A particle in a convex hexagon

The vertices are A(1, 0), B(5, 1), C(7, 3), D(6, 5), E(2, 4) and F(0, 2). Bound the lowest eigenvalue λ of the continuum −∇² with hard walls.

Bounds are rounded outwards (lower ones down, upper ones up), and mean energies are rounded up. Gaps and errors come from the printed bounds.

Each side has a linear function d that vanishes on it, and a point's distance from it is d/|∇d|.

side | function | length | value at (7/2, 5/2) | length/distance
AB | d₁ = 4y + 1 − x | √17 | 15/2 | 34/15
BC | d₂ = y + 4 − x | 2√2 | 3 | 4/3
CD | d₃ = 17 − 2x − y | √5 | 15/2 | 2/3
DE | d₄ = x + 14 − 4y | √17 | 15/2 | 34/15
EF | d₅ = x + 2 − y | 2√2 | 3 | 4/3
FA | d₆ = 2x + y − 2 | √5 | 15/2 | 2/3

The area is S = 21, the perimeter P = 18.375, and the last column adds up to Q = 8.5333. As d₁ + d₄ = 15, the inradius is R ≤ 15/(√17 + √17) ≤ 1.820. With j = 2.4048255… the first zero of J₀, the classical inequalities for convex regions give:

name | inequality | bound
Hersch | λ ≥ (π/2R)² | 0.7448
Makai | λ ≥ (πP/4S)² | 0.4722
Faber–Krahn | λ ≥ πj²/S | 0.8651
Pólya–Szegő | λ ≤ j²Q/2S | 1.175
Pólya | λ ≤ (πP/2S)² | 1.890

Next, |∇ψ|² = (5/6)(∂yψ)² + (1/10)(2∂xψ + ∂yψ)² + (1/15)(3∂xψ − ∂yψ)². The longest chords in these directions are (15/4)×(0, 1) (between E and (2, 1/4)), 3×(2, 1) (between F and D) and (3/2)×(3, −1) (between E and (13/2, 5/2)). On a chord t×v, the squared derivative along v costs at least π²/t², so λ ≥ π²(8/135 + 1/90 + 4/135) ≥ 0.9869.

Barta's bound is the infimum of −∇²φ/φ for a positive φ. With φ = d₁^0.7 d₂^0.3 d₃^0.9 d₄^0.7 d₅^0.3 d₆^0.9 that ratio is

3.57/d₁² + 0.42/d₂² + 0.45/d₃² + 3.57/d₄² + 0.42/d₅² + 0.45/d₆² − 2.1/(d₁d₂) + 2.52/(d₁d₃) + 16.66/(d₁d₄) + 2.1/(d₁d₅) − 2.52/(d₁d₆) − 0.54/(d₂d₃) + 2.1/(d₂d₄) + 0.36/(d₂d₅) + 0.54/(d₂d₆) − 2.52/(d₃d₄) + 0.54/(d₃d₅) + 8.1/(d₃d₆) − 2.1/(d₄d₅) + 2.52/(d₄d₆) − 0.54/(d₅d₆).

Exact Bernstein coefficients on 16 triangles show it to be at least 0.715. At (3.5, 2.5), where d = (7.5, 3, 7.5, 7.5, 3, 7.5), it is 0.7164. This bound is below Faber–Krahn's.

Crouzeix–Raviart elements prove λ₂ ≥ 1.88, so Temple's bound is mean − variance/(1.88 − mean). The trial states are d₁d₂d₃d₄d₅d₆ times a polynomial. The mean energy and variance below belong to the polynomial that is best for Temple, and Rayleigh's upper bound has its own.

degree | terms | mean | variance | Temple | Rayleigh | gap/Rayleigh | time
0 | 1 | 1.111 | 0.500 | 0.460 | 1.111 | 59% | 5 ms
1 | 3 | 1.111 | 0.500 | 0.460 | 1.111 | 59% | 6 ms
2 | 6 | 1.091 | 0.4112 | 0.569 | 1.080 | 47% | 8 ms
4 | 15 | 1.088 | 0.3002 | 0.708 | 1.073 | 34% | 10 ms
6 | 28 | 1.0834 | 0.2394 | 0.782 | 1.070 | 27% | 20 ms
8 | 45 | 1.080 | 0.1994 | 0.830 | 1.06884 | 22% | 30 ms

Lehmann–Goerisch with 711 quintic finite-element functions gives 1.068020 ≤ λ ≤ 1.068022. Measured from the latter, Temple's error at degree 8 is about 290 times Rayleigh's. At E, with 149.0°, ψ grows as r^1.21, but these polynomials as r².